The Hartree–Fock weight in isatin, from energy moments

Isatin, C₈H₅NO₂, has the SMILES O=C1Nc2ccccc2C1=O, whose order numbers its heavy atoms. It is held planar, with these (y, z) in Å: O1 (0.71, 3.67), C2 (0.45, 2.49), N3 (1.35, 1.43), C4 (0.71, 0.19), C5 (1.28, −1.08), C6 (0.40, −2.18), C7 (−0.99, −2.02), C8 (−1.54, −0.74), C9 (−0.69, 0.36), C10 (−0.96, 1.80), O11 (−2.01, 2.41). Hydrogens lie on the outer bisectors, with N–H = 1.01 Å and C–H = 1.09 Å. Ĥ is the Coulomb Hamiltonian of 8 of its 12 valence π electrons (68 electrons in all are frozen) in 8 orbitals: π₃² π₄² π₅² π₆² of Hartree–Fock (RHF) in 6-31G, and the lowest 4 of the 5 virtual π combinations closest to the STO-3G space. Its rounded integrals define a finite-basis problem, not the continuum one. Energies are in mEh, with totals counted from E(RHF) = −509.824 Eh. The Fock levels are π₃ −537 (25% on O11), π₄ −464, π₅ −374 (27% on C5), π₆ −335 (27% on C7), π₇ 94 (22% each on C10 and O11), π₈ 193 (29% on C8), π₉ 233 (22% on C7) and π₁₀ 324 (28% each on C10 and C2). Percentages are uncertified weights of orbitals on atoms and, below, of vectors in excitations i → a of the RHF determinant (only the largest are listed).

ψ is the lowest of 1764 ¹A′ states (in Cs), with energy E₀. Bound w = |⟨Φ|ψ⟩|², for the RHF determinant Φ, from its Lanczos coefficients a_k (diagonal) and b_k, which encode its energy moments, and a sharp floor under the second level. Bounds are rounded outwards. Widths are taken from the printed bounds; other table entries, intermediate steps and diagnostics use unrounded values.

As exceptions, (V/D)², the share of the variance and the share of the slack come from the printed numbers.

The second ¹A′ level (77% π₆ → π₇), rounded down, is β = 178. A verified Cholesky factorization of Ĥ − β plus a rank-one term proves that only ψ lies below it (this step needs the whole matrix, and is not timed below). So w is Φ's whole weight below 178. These are the heaviest excitations in ψ, each with the norm V and mean energy D of its part of ĤΦ, and the first-order weight (V/D)² (all uncertified):
excitation | coupling V | energy D | (V/D)² | weight in ψ
π₅² → π₈² | 56 | 732 | 0.0059 | 0.0052
π₅ π₆ → π₈ π₉ | 62 | 795 | 0.0061 | 0.0052
π₆² → π₉² | 52 | 736 | 0.0050 | 0.0042
π₅ π₆ → π₇ π₈ | 42 | 659 | 0.0041 | 0.0038
π₅² → π₇ π₈ | 26 | 679 | 0.0015 | 0.0033

Their V² make up 25% of the variance, b₁² = 218.70². With a₁ = 0, Cantelli's inequality gives w ≥ 178²/(178² + 218.70²) ≈ 0.398. Next, a₂ = 881.77, so the Ritz values are 440.885 ∓ √(440.885² + 218.70²) = −51.26 and 933.03. As E₀ is below the first, averaging (Ĥ − 933.03)² in Φ gives w ≤ (218.70² + 933.03²)/984.29² ≈ 0.948 (Gauss). For the other side, the pivots of the Lanczos matrix minus β start from d₁ = −178, with d₂ = 881.77 − 178 + 218.70²/178 = 972.5. Closing the chain with a* = β + b₂²/d₂ = 178 + 370.95²/972.5 = 319.5 makes β an eigenvalue, with the levels −78, 178 and 1101.2 (Gauss–Radau) and the lowest eigenvector (1, −0.3565, 0.3327). No spectrum with these moments has less weight below β (Chebyshev–Markov–Stieltjes), so w ≥ 1/(1 + 0.3565² + 0.3327²) ≈ 0.807.

Repeating this for 9 steps (25 ms to find a_k and b_k), the lowest levels also enclose E₀ (Lehmann, Ritz). The last column uses the uncertified w = 0.92366:
k | a_k | b_k | d_k | a* | E₀ ≥ | E₀ ≤ | w ≥ | w ≤ | width/(1 − w)
1 | 0 | 219 | −178 | −91 | −268.8 | 0 | 0.398 | 1 | 7.9
2 | 882 | 371 | 972 | 319 | −78.0 | −51.2 | 0.807 | 0.948 | 1.8
3 | 1372 | 629 | 1052 | 554 | −62.2 | −56.7 | 0.895 | 0.933 | 0.50
4 | 1541 | 755 | 987 | 755 | −59.6 | −58.0 | 0.914 | 0.928 | 0.18
5 | 1992 | 856 | 1236 | 771 | −58.87 | −58.43 | 0.9206 | 0.9251 | 0.059
6 | 2052 | 967 | 1281 | 907 | −58.67 | −58.53 | 0.9226 | 0.9243 | 0.022
7 | 2047 | 970 | 1140 | 1003 | −58.617 | −58.569 | 0.92330 | 0.92395 | 0.0085
8 | 2044 | 902 | 1041 | 961 | −58.601 | −58.583 | 0.92353 | 0.92379 | 0.0034
9 | 2082 | 989 | 1121 | 1051 | −58.5947 | −58.5885 | 0.92361 | 0.92372 | 0.0014

At k = 3, 75% of the slack is in the lower bound, whose spectrum puts 0.053 at 178. The true second level has 0.00050, and the heaviest excited levels have 0.0039 at 318 (31% π₆ → π₉), 0.0061 at 446 (21% π₄ → π₉) and 0.0046 at 561 (17% π₃ → π₁₀), uncertified. Lowering β to 60 or −11 would leave w ≥ 0.819 or 0.516. Knowing E₀ = −58.59 would give Eckart's w ≥ 178/236.59 ≈ 0.752, and Gordon's w ≤ 1/(1 + (58.59/218.70)²) ≈ 0.934, and then [0.905, 0.927] at k = 2, [0.9196, 0.9244] at k = 3 and [0.9225, 0.9239] at k = 4.